14 + 1 unequal charges on the sphere S² with the logarithmic repulsion −ln r

15 classical particles lie on the unit sphere in ℝ³: 14 of kind A with charge q = 1 and 1 of kind B with charge q = 3. A pair at chord distance r has the energy qq′ times −ln r. Enclose the lowest total energy E₀.

Bounds are rounded outwards (lower ones down, upper ones up). Unless stated otherwise, gaps come from the printed bounds.

With t = x·y = 1 − r²/2, two unit charges have f(t) = −½ ln(2 − 2t). The zonal polynomials of S² are P₁ = t, P₂ = (3t² − 1)/2, P₃ = (5t³ − 3t)/2, P₄ = (35t⁴ − 30t² + 3)/8, … By the addition theorem, Σ_ij z_i z_j P_k(t_ij) ≥ 0 for any weights z.

First take z = q. Then any h = Σ c_k P_k ≤ f with c₁, c₂, … ≥ 0 gives E₀ ≥ [289c₀ − 23h(1)]/2, as Σq = 17 and Σq² = 23. That is the Delsarte–Yudin problem for M = 289/23 ≈ 12.565 equal particles. If their low multipoles vanished, a particle's partners would have Σ t^j = M⟨t^j⟩ − 1, with the uniform average ⟨t^j⟩, that is −1, 3.1884, −1, 1.513, −1, 0.795, … The best h of degree m touches f at the nodes t of their Gauss or Radau rule, with weights w, and proves 11.5 Σ w f. The table uses the unrounded t and w.
m | t (w) | f(t) | lower bound
1 | −0.086 (11.57) | −0.3880 | −51.61
2 | −1 (2.81), 0.207 (8.75) | −0.6931, −0.2305 | −45.63
3 | −0.636 (5.45), 0.402 (6.12) | −0.5926, −0.08947 | −43.41
4 | −1 (1.09), −0.430 (5.34), 0.465 (5.14) | −0.6931, −0.5255, −0.03405 | −42.964
5 | −0.930 (1.54), −0.383 (5.02), 0.472 (5) | −0.6754, −0.5088, −0.02724 | −42.933

A single h touches f at the same t for all pairs, whatever their charges. Instead give pairs of the kinds a and b their own h_ab = c_ab + Σ G_k[a, b] P_k ≤ f. If the matrices G_k are positive semidefinite, each multipole term T_k = ½ Σ_ij q_i q_j G_k[a_i, a_j] P_k(t_ij) is nonnegative, and E is a constant plus Σ_pairs qq′(f − h_ab) + Σ T_k. A certificate of degree 4, checked in interval arithmetic, is
h_AA = −0.23357 + 0.6442 P₁ + 0.2603 P₂ + 0.1085 P₃ + 0.0328 P₄
h_AB = −0.25933 + 0.5742 P₁ + 0.179 P₂ + 0.0448 P₃ + 0.0032 P₄
The lone B has no pair of its own, and G_k[B, B] = 0.5119, 0.1231, 0.0185, 0.0004. The G_k pass an exact positivity test, with determinants 6.0×10⁻⁵, 1.9×10⁻⁶, 2.1×10⁻⁷, 2.9×10⁻⁶. The constant is qq′c_ab for each pair, less ½q² Σ_k G_k[a, a] for each particle:
E₀ ≥ 91 × (−0.23357) + 42 × (−0.25933) − 7 × 1.0458 − 4.5 × 0.6539 = −42.40988.

Semidefinite programs give the best certificates. The middle columns are the dual optimum's nearest shell with at least 0.05 partners, as t (partners), and are uncertified.
degree | A around A | A around B | lower bound | seconds
1 | −0.039 (13) | −0.188 (14) | −51.45 | 0.04
2 | 0.272 (9.84) | 0.046 (10.79) | −45.37 | 0.06
4 | 0.561 (5.49) | 0.187 (8.14) | −42.404 | 0.1
5 | 0.596 (4.73) | 0.265 (6.75) | −42.1761 | 0.1
6 | 0.601 (4.62) | 0.279 (6.42) | −42.1527 | 0.2
10 | 0.603 (4.56) | 0.283 (6.35) | −42.1478 | 0.3
18 | 0.603 (4.54) | 0.284 (6.31) | −42.1464 | 0.6

The best of 800 numerical descents (point group Cs) has its nearest pairs in these ranges (up to four in a row).
pairs | t (partners) | energy of all such pairs
A around A | 0.67 to 0.54 (4), 0.47 (0.29), 0.37 (0.29), 0.24 (0.29) | −25.51726
A around B | 0.26 to 0.24 (7), −0.53 to −0.59 (6), −1 (1) | −16.59692
So −42.1464 ≤ E₀ ≤ −42.1141. Relative to the correlation energy (the 16.43 saved over random positions), the gap is 5.0% with a single h of degree 5, and with matrices 57% at degree 1, 20% at 2, 1.8% at 4, 0.38% at 5, 0.23% at 6, 0.21% at 10 and 0.20% at 18.

From unrounded values, the last gap comes from f − h on AA pairs (47%), T₅ (12%), T₆ (10%), T₁₀ (7%) and other terms, each no larger (24% in all). In the degree-18 certificate, the top eigenvectors of G₁, G₂, …, times the charges, weight a B 2.62, 1.92, 0.97, −0.09, −1.13 times as much as an A, against the charge ratio 3.